A particle in a floor plan of ten rectangles

· A · ·
B C D E
F G · ·
H I J ·

The columns are 4, 1, 1 and 2 wide, and the rows, from the top, 2, 1, 3 and 3 high. Bound the lowest eigenvalue λ of the continuum −∇² in the lettered region, with ψ = 0 on its walls. Then bound the probabilities of some well-occupied rectangles.

Bounds, including those on probabilities, are rounded outwards (lower ones down, upper ones up). Gaps and the probabilities' ranges come from the printed bounds.

Enlarging the region lowers λ, so the enclosing 8×9 box gives λ ≥ π²(1/64 + 1/81) ≥ 0.2760. Rounding it into a disc of the same area 43 also lowers it (Faber–Krahn), so λ ≥ 2.4048²π/43 ≥ 0.4225. Along a wall-to-wall chord of length ℓ, the kinetic energy is at least π²/ℓ² per unit probability. Summed over the axis-parallel chords through a point, 1/ℓ² is 1/81 + 1/64 = 145/5184 in C; 1/64 + 1/49 = 113/3136 in B; 1/81 + 1/36 = 13/324 in I; 1/49 + 1/36 = 85/1764 in H; 1/81 + 1/25 = 106/2025 in G; 1/49 + 1/25 = 74/1225 in F; and no less in A, D, E and J. So λ ≥ 145π²/5184 ≥ 0.2760.

The inscribed 5×7 rectangle BCFGHI gives λ ≤ 74π²/1225 ≤ 0.5963. A better trial state mixes the normalized ground states of two rectangles, each extended by zero: u₁ on BCFGHI (5×7, level 0.5963) and u₂ on HIJ (6×3, level 1.371). Where they overlap, (∫uᵢuⱼ, ∫∇uᵢ·∇uⱼ) is (0.473, 0.226) for u₁u₂. These are rounded to the safe side, and ψ = 25u₁ + 2u₂ has ∫ψ² ≥ 676.3 and ∫|∇ψ|² ≤ 400.7715, so λ ≤ 0.5926.

Hersch's method gives each shared edge its own number p, and adds p∫ψ² over that edge to the energy on one side and −p∫ψ² on the other, which changes nothing in total. Each rectangle then separates into intervals with these Robin coefficients at their ends (∞ at walls), and λ is at least the lowest rectangle's level. The table gives each interval's two coefficients and its ground state, with rounded constants and coordinates measured within the rectangle, and adds up the exact levels, each rounded down.

rectangle | x ends: ground state | y ends: ground state | level ≥
A | (∞, ∞): sin(πx) | (−3.05, ∞): sinh(3.05(2−y)) | 9.8696 − 9.3024 = 0.5672
B | (∞, 0.7): sin(0.607x) | (−0.93, ∞): sin(0.455(1−y)) | 0.3682 + 0.2070 = 0.5752
C | (−0.7, 3.05): sin(0.347(1−x) + 0.11) | (−0.55, 3.05): sin(0.665(1−y) + 0.21) | 0.1201 + 0.4424 = 0.5625
D | (−3.05, 3.05): exp(−3.05x) | (∞, ∞): sin(πy) | −9.3025 + 9.8696 = 0.5671
E | (−3.05, ∞): sinh(3.05(2−x)) | (∞, ∞): sin(πy) | −9.3024 + 9.8696 = 0.5672
F | (∞, 0.78): sin(0.618x) | (0.05, 0.93): sin(0.421(3−y) + 0.43) | 0.3818 + 0.1774 = 0.5592
G | (−0.78, ∞): sin(0.795(1−x)) | (−0.3, 0.55): sinh(0.257(3−y) + 0.51) | 0.6316 − 0.0659 = 0.5657
H | (∞, 0.47): sin(0.566x) | (∞, −0.05): sin(0.490y) | 0.3203 + 0.2397 = 0.5600
I | (−0.47, 1.17): sin(0.349(1−x) + 0.29) | (∞, 0.3): sin(0.665y) | 0.1215 + 0.4420 = 0.5635
J | (−1.17, ∞): sinh(0.726(1−x)) | (∞, ∞): sin(πy/3) | −0.5277 + 1.0966 = 0.5689

Hence λ ≥ 0.5592, set by F. Subdividing tightens this. Each row below uses the optimal p on its grid for the lower bound, and Rayleigh–Ritz with piecewise biquadratic functions for the upper one. Graded parts grow as 1:3:5:… from both ends.

parts per side | numbers p | functions | lower | upper | gap/upper | time
1 | 11 | 23 | 0.5602 | 0.5778 | 3.0% | 6 ms
2 equal | 62 | 125 | 0.5635 | 0.5718 | 1.5% | 20 ms
4 equal | 284 | 569 | 0.5667 | 0.5704 | 0.65% | 30 ms
8 equal | 1208 | 2417 | 0.5684 | 0.5701 | 0.30% | 0.1 s
8 graded | 1208 | 2417 | 0.56917 | 0.56990 | 0.13% | 0.1 s
16 graded | 4976 | 9953 | 0.56965 | 0.56986 | 0.037% | 0.6 s

The certificate's 0.5592 closes 93% of the gap between Faber–Krahn's 0.4225 and the upper bound 0.56986.

Add a potential ±v where the ground state has probability P. As a trial state it gives λ(±v) ≤ λ ± vP, so with λ ≤ 0.56986, Hersch's lower bounds on λ(+v) and λ(−v) confine P.

place | v | λ(+v) ≥ | λ(−v) ≥ | proved range of P | best trial state
F | 0.05 | 0.59605 | 0.54169 | 52.3% to 56.4% | 54.4%
H | 0.05 | 0.58708 | 0.55073 | 34.4% to 38.3% | 36.3%
I | 0.1 | 0.57344 | 0.56522 | 3.5% to 4.7% | 4.1%
G | 0.2 | 0.57554 | 0.56290 | 2.8% to 3.5% | 3.1%